Three electrons on a ring with a well

Three electrons (ħ = m = 1) move in the continuum on a ring of circumference 10, with −5 ≤ x ≤ 5, in the potential v(x) = −0.2χ[−0.5, 0.5], where χ is 1 on its interval and 0 elsewhere. They have the softened Coulomb repulsion w(r) = 1/√(r² + 0.0625) along the chord r = (10/π)|sin(πΔx/10)|. E is the lowest doublet without flux. What does a flux Φ of half a quantum do?

Bounds, including those on w and one-electron levels, are rounded outwards (lower ones down, upper ones up). Gaps come from the printed numbers.

The lowest one-electron levels are:
Φ | orbital | free wavenumber | energy to first order in v | certified at least
0 | 1 | 0 | 0 − 0.020 | −0.027
0 | 2, 3 | ±(1/5)π | 0.197 − 0.020 ± 0.019 | 0.160, 0.196
0 | 4, 5 | ±(2/5)π | 0.790 − 0.020 ± 0.015 | 0.756, 0.784
½ | 1, 2 | ±(1/10)π | 0.049 − 0.020 ± 0.020 | 0.003, 0.049
½ | 3, 4 | ±(3/10)π | 0.444 − 0.020 ± 0.017 | 0.408, 0.441
Dropping w gives E ≥ −2 × 0.027 + 0.160 = 0.106, and w ≥ w(10/π) ≥ 0.313 for each of three pairs raises that to 1.045.

A preliminary trial state gives E ≤ 1.64. Bazley's inequality w ≥ P[P(w + c)⁻¹P]⁻¹P − c holds for any projection P and shift c > 0. If P keeps the orbital products with energy under the cutoff 1.64 + 3c, all others stay at or above 1.64, and a finite matrix gives the bound. Projected singly, the pairs in the orbitals (1,1,2), even or odd under exchange, would trade means for harmonic means:
pair | number | ⟨w⟩ | 1/⟨1/(w + 0.1)⟩ − 0.1
(1,1) even | 1 | 0.831 | 0.526
(1,2) odd | 1.5 | 0.774 − 0.384 ≈ 0.390 | 0.368
(1,2) even | 0.5 | 0.774 + 0.384 ≈ 1.158 | 0.718
First order is about 0.106 + 0.831 + 1.5 × 0.390 + 0.5 × 1.158 ≈ 2.101. The cutoff 1.94 keeps 48 doublets and gives 1.614. The best trial state's main configurations in the first eight orbitals have these uncertified weights.
orbitals | energy | in that matrix's lowest state | in the best trial state
(1,1,2) | −2 × 0.027 + 0.160 = 0.106 | 0.7002 | 0.6567
(2,3,3) | 0.160 + 2 × 0.196 = 0.552 | 0.1442 | 0.1525
(1,2,4) | −0.027 + 0.160 + 0.756 = 0.889 | 0.0557 | 0.0675
(1,3,5) | −0.027 + 0.196 + 0.784 = 0.953 | 0.0454 | 0.0561
(1,2,2) | −0.027 + 2 × 0.160 = 0.293 | 0.0296 | 0.0316
(1,3,3) | −0.027 + 2 × 0.196 = 0.365 | 0.0142 | 0.0150
(2,4,4) | 0.160 + 2 × 0.756 = 1.672 | 0.0034 | 0.0049
all others | – | 0.0073 | 0.0157

Rayleigh–Ritz gives upper bounds, and gaps are relative to w's effect, 1.53.
c | cutoff | states | lower | upper | gap | time
0.1 | 1.94 | 48 | 1.614 | 1.648 | 2.2% | 30 ms
0.7 | 3.74 | 120 | 1.6275 | 1.6361 | 0.56% | 40 ms
2 | 7.64 | 338 | 1.6315 | 1.6345 | 0.20% | 80 ms
5 | 16.64 | 1076 | 1.63319 | 1.63383 | 0.042% | 0.63 s
At the fixed cutoff 7.64, c = 0.1 gives 1.6282, c = 1 gives 1.6305, c = 2 gives 1.6315 and c = 2.2 gives only the omitted states' 7.64 − 3 × 2.2 = 1.04. Altogether 1.63319 ≤ E ≤ 1.63383.

The same method encloses the other states.
state | bound without w | main orbitals and weight | lower | upper | minus E
lowest quartet at Φ = 0 | 0.329 | (1,2,3), 98% | 1.608502 | 1.608552 | [−0.025328, −0.024638]
lowest doublet at Φ = ½ | 0.055 | (1,1,2), 65% | 1.58600 | 1.58663 | [−0.04783, −0.04656]
lowest quartet at Φ = ½ | 0.460 | (1,2,3), 98% | 1.735257 | 1.735304 | [0.101427, 0.102114]
The flux lowers the ground state by between 0.021872 and 0.022552. The ground state is a quartet at Φ = 0 and a doublet at Φ = ½.

Other repulsions give:
w | ground state at Φ = 0 | at Φ = ½ | shift
0.1/√(r² + 0.0625) | doublet [0.29847, 0.29882] | doublet [0.24999, 0.25034] | [−0.04883, −0.04813]
0.25/√(r² + 0.0625) | doublet [0.5593, 0.5606] | doublet [0.5122, 0.5135] | [−0.0484, −0.0458]
0.5/√(r² + 0.0625) | doublet [0.9459, 0.9480] | doublet [0.8992, 0.9012] | [−0.0488, −0.0447]
1.5/√(r² + 0.0625) | quartet [2.22944, 2.22971] | doublet [2.22611, 2.22708] | [−0.00360, −0.00236]